An exciton in a trap: from a local energy fitted at a few configurations to a proof

Particles 1 and 2 move with masses 1 and 4 and charges −1 and 1, around a fixed centre. The distances of 1 and 2 from the centre are a and b, and from each other u. Throughout, ∇² stands for Σ∇ᵢ²/mᵢ and ∇f·∇g for Σ∇ᵢf·∇ᵢg/mᵢ, summed over the moving particles. Harmonic traps of frequencies 0.25 and 0.08 pull 1 and 2 towards the centre. E is the ground-state energy. In units with ħ = 1, in which the Coulomb energy of unit charges at unit distance is 1,
  H = −∇²/2 + V, with V = −1/u + a²/32 + 8b²/625.
A large variational calculation gives E ≈ −0.131697 (computed). The task is to prove a lower bound without a basis set.

The configurations are |a − b| ≤ u ≤ a + b. The cosines of the triangle's angles at 1, 2 and the centre are c₁ = (a² + u² − b²)/(2au), c₂ = (b² + u² − a²)/(2bu) and c = (a² + b² − u²)/(2ab). The lowest state is unique and has no nodes, so it is a function of a, b and u. With Δ = ∇²,
  |∇a|² = 1, |∇b|² = 1/4, |∇u|² = 5/4, ∇a·∇b = 0, ∇a·∇u = c₁, ∇b·∇u = c₂/4, Δa = 2/a, Δb = 1/(2b), Δu = 5/(2u).

The local energy of φ = exp(−S) is
  W = Hφ/φ = V + ΔS/2 − |∇S|²/2.
For any state ψ of this form, integration by parts gives ⟨ψ|H − W|ψ⟩ = ∫|∇ψ − ψ∇φ/φ|²/2 ≥ 0, so E ≥ inf W (Barta's inequality). Here S must be finite inside the region. It may have cusps, but no kink across a surface, which would add a delta function to W. It is easy to choose the coefficients that maximize the lowest W on a sample of configurations, but that proves nothing, since the optimum tends to push W down wherever it is not sampled. So minimize W numerically to find a counterexample, a simple configuration where W is lower, add it to the sample, and optimize again. The coefficients are rounded one at a time, optimizing the rest again. Rounding can lower W a little. The final bound is a round number just below inf W, and its gap to E comes from the printed numbers. Where W can diverge, the constraint is that its leading coefficient is not negative. Limits are for ε → 0⁺.

Take S = αu + βa² + γb² + δ ln(5 + u) + η ln(20 + b² + u²), for which
  ∂S/∂a = 2βa,
  ∂S/∂b = 2γb + 2ηb/(20 + b² + u²),
  ∂S/∂u = α + 2ηu/(20 + b² + u²) + δ/(5 + u),
  ΔS = 5α/(2u) + 6β + 3γ/2 + 9η/(20 + b² + u²) − ηb²/(20 + b² + u²)² − 5ηu²/(20 + b² + u²)² − 2ηbuc₂/(20 + b² + u²)² + 5δ/(2u(5 + u)) − 5δ/(4(5 + u)²).
The last two terms of S were picked by scanning about 80 simple ones, with constants sized from the variational wave function. That scan already optimized S over all configurations, and proved E ≥ −0.183 with
  S = −0.164u + 0.08a² + 0.16b² + 5 ln(5 + u) + 0.8 ln(20 + b² + u²).
Here the coefficients are found again from a sample, and the known optimum's gap to E sets how finely to round, and when to stop.

Begin with a sample of typical configurations, drawn at random from the variational wave function and moved to the nearest points of a coarse grid:
  a = 2.2, b = 2, u = 0.2 (in line on the same side of the centre): W ≈ −4.7976 + 6.25α + 3β + 0.75γ + 1.1788δ + 0.18425η − (0.79057α + 2.7828β − 0.63246γ + 0.15203δ − 0.013154η)² − (1.3914β + 1.2649γ + 0.052617η)²
  a = 2, b = 1.2, u = 1.2 (34° apart as seen from the centre): W ≈ −0.6899 + 1.042α + 3β + 0.75γ + 0.1518δ + 0.1895η − (0.7906α + 2.108β − 0.1476γ + 0.1275δ + 0.07648η)² − (1.886β + 0.165γ + 0.007211η)² − (0.8191γ + 0.0358η)²
  a = 3, b = 2, u = 3 (71° apart as seen from the centre): W ≈ −0.0008833 + 0.4167α + 3β + 0.75γ + 0.04232δ + 0.112η − (0.7906α + 2.951β + 0.2108γ + 0.09882δ + 0.1501η)² − (3.048β − 0.2042γ − 0.006187η)² − (1.383γ + 0.04192η)²
  a = 1, b = 1.5, u = 0.5 (in line on the same side of the centre): W ≈ −1.94 + 2.5α + 3β + 0.75γ + 0.4339δ + 0.1951η − (0.7906α − 1.265β + 0.4743γ + 0.1437δ + 0.05622η)² − (0.6325β + 0.9487γ + 0.04216η)²
  a = 1.2, b = 0.7, u = 1.5 (101° apart as seen from the centre): W ≈ −0.6154 + 0.8333α + 3β + 0.75γ + 0.1134δ + 0.1853η − (0.7906α + 1.349β + 0.137γ + 0.1216δ + 0.1103η)² − (1.029β − 0.1796γ − 0.007899η)² − (0.4404γ + 0.01937η)²
  a = 2.2, b = 0.7, u = 2.5 (107° apart as seen from the centre): W ≈ −0.2425 + 0.5α + 3β + 0.75γ + 0.05556δ + 0.1448η − (0.7906α + 2.682β + 0.1202γ + 0.1054δ + 0.1523η)² − (1.578β − 0.2043γ − 0.007639η)² − (0.4346γ + 0.01625η)²

Round 1. The best coefficients for the sample are about η = 2.4, δ = 10.4, γ = 0.204, β = 0.091 and α = −1.213, and the lowest W in it is then −0.117. That is above the computed E, so W must be lower somewhere else.
A counterexample is a = 2, b = 1/ε + 2, u = 1/ε (particle 2 far away, in line on the same side of the centre), where
  ε²W → 8/625 − γ²/2.
With these coefficients that is −0.0080, so W → −∞. Add it to the sample.

Round 2. The best coefficients for the sample are about η = 4.5, δ = 17.6, γ = 0.16, β = 0.1 and α = −2.596, and the lowest W in it is then −0.122. That is above the computed E, so W must be lower somewhere else.
A counterexample is a = 7.4, b = 7, u = 0.4 (in line on the same side of the centre), where
  W ≈ −0.16155 + 3.125α + 3β + 0.75γ + 0.55727δ + 0.060446η − (0.79057α + 9.3603β − 2.2136γ + 0.1464δ − 0.022862η)² − (4.6802β + 4.4272γ + 0.064014η)².
With these coefficients that is −0.925. Add it to the sample.

Round 3. The best coefficients for the sample are about η = 2.5, δ = 10, γ = 0.16, β = 0.084 and α = −1.159, and the lowest W in it is then −0.134.
A counterexample is a = 4.3, b = 4, u = 0.3 (in line on the same side of the centre), where
  W ≈ −2.5507 + 4.1667α + 3β + 0.75γ + 0.76391δ + 0.11929η − (0.79057α + 5.4391β − 1.2649γ + 0.14916δ − 0.021905η)² − (2.7196β + 2.5298γ + 0.070098η)².
With these coefficients that is −0.325. Add it to the sample.

Round 4. The best coefficients for the sample are about η = 3.4, δ = 12.6, γ = 0.16, β = 0.071 and α = −1.62, and the lowest W in it is then −0.147.
A counterexample is a = 2, b = 4, u = 2 (in line on the same side of the centre), where
  W ≈ −0.17 + 0.625α + 3β + 0.75γ + 0.0765δ + 0.0963η − (0.791α − 2.53β + 1.26γ + 0.113δ + 0.111η)² − (1.26β + 2.53γ + 0.0632η)².
With these coefficients that is −0.355. Add it to the sample.

Round 5. The best coefficients for the sample are about η = 1.7, δ = 6.6, γ = 0.16, β = 0.073 and α = −0.506, and the lowest W in it is then −0.151.
A counterexample is a = 1, b = 2, u = 3 (in line on opposite sides of the centre), where
  W ≈ −0.251 + 0.417α + 3β + 0.75γ + 0.0423δ + 0.108η − (0.791α + 1.26β + 0.632γ + 0.0988δ + 0.163η)² − (0.632β − 1.26γ − 0.0383η)².
With these coefficients that is −0.230. Add it to the sample.

Round 6. The best coefficients for the sample are about η = 1.5, δ = 8.1, γ = 0.16, β = 0.082 and α = −0.75, and the lowest W in it is then −0.167.
A counterexample is a = 3.5, b = 3, u = 0.5 (in line on the same side of the centre), where
  W ≈ −1.5 + 2.5α + 3β + 0.75γ + 0.434δ + 0.15η − (0.791α + 4.43β − 0.949γ + 0.144δ − 0.00541η)² − (2.21β + 1.9γ + 0.0649η)².
With these coefficients that is −0.211. Add it to the sample.

Round 7. The best coefficients for the sample are about η = 1, δ = 5.9, γ = 0.16, β = 0.075 and α = −0.355, and the lowest W in it is then −0.172.
A counterexample is a = 2.5, b = 2, u = 0.5 (in line on the same side of the centre), where
  W ≈ −1.7535 + 2.5α + 3β + 0.75γ + 0.43388δ + 0.1828η − (0.79057α + 3.1623β − 0.63246γ + 0.14374δ + 0.0065202η)² − (1.5811β + 1.2649γ + 0.052161η)².
With these coefficients that is −0.196. Add it to the sample.

Round 8. The best coefficients for the sample are about η = 1.4, δ = 7.8, γ = 0.16, β = 0.077 and α = −0.69, and the lowest W in it is then −0.175.
A counterexample is a = ε, b = 2 + ε, u = 2 (particle 1 at the centre, in line on the same side of the centre), where
  W tends to about −0.4488 + 0.625α + 3β + 0.75γ + 0.076531δ + 0.14031η − (0.79057α + 0.63246γ + 0.11294δ + 0.13553η)² − (1.2649γ + 0.045175η)².
With these coefficients that is −0.199. Add it to the sample.

Round 9. The best coefficients for the sample are about η = 1, δ = 6.2, γ = 0.16, β = 0.082 and α = −0.373, and the lowest W in it is then −0.175.
No configuration is much lower now. With S = −0.373u + 0.082a² + 0.16b² + 6.2 ln(5 + u) + ln(20 + b² + u²), the inequality W ≥ −0.186, with its denominators cleared, was verified rigorously for all configurations by Bernstein subdivision. That proves E ≥ −0.186, which leaves a gap of 0.054 to the computed E. This bound is worse than the −0.183 that the scan had already proved. Without rounding, the lowest W in the sample could reach −0.175 (computed). So no coefficients can give more than about that, and the rest of the gap needs more terms.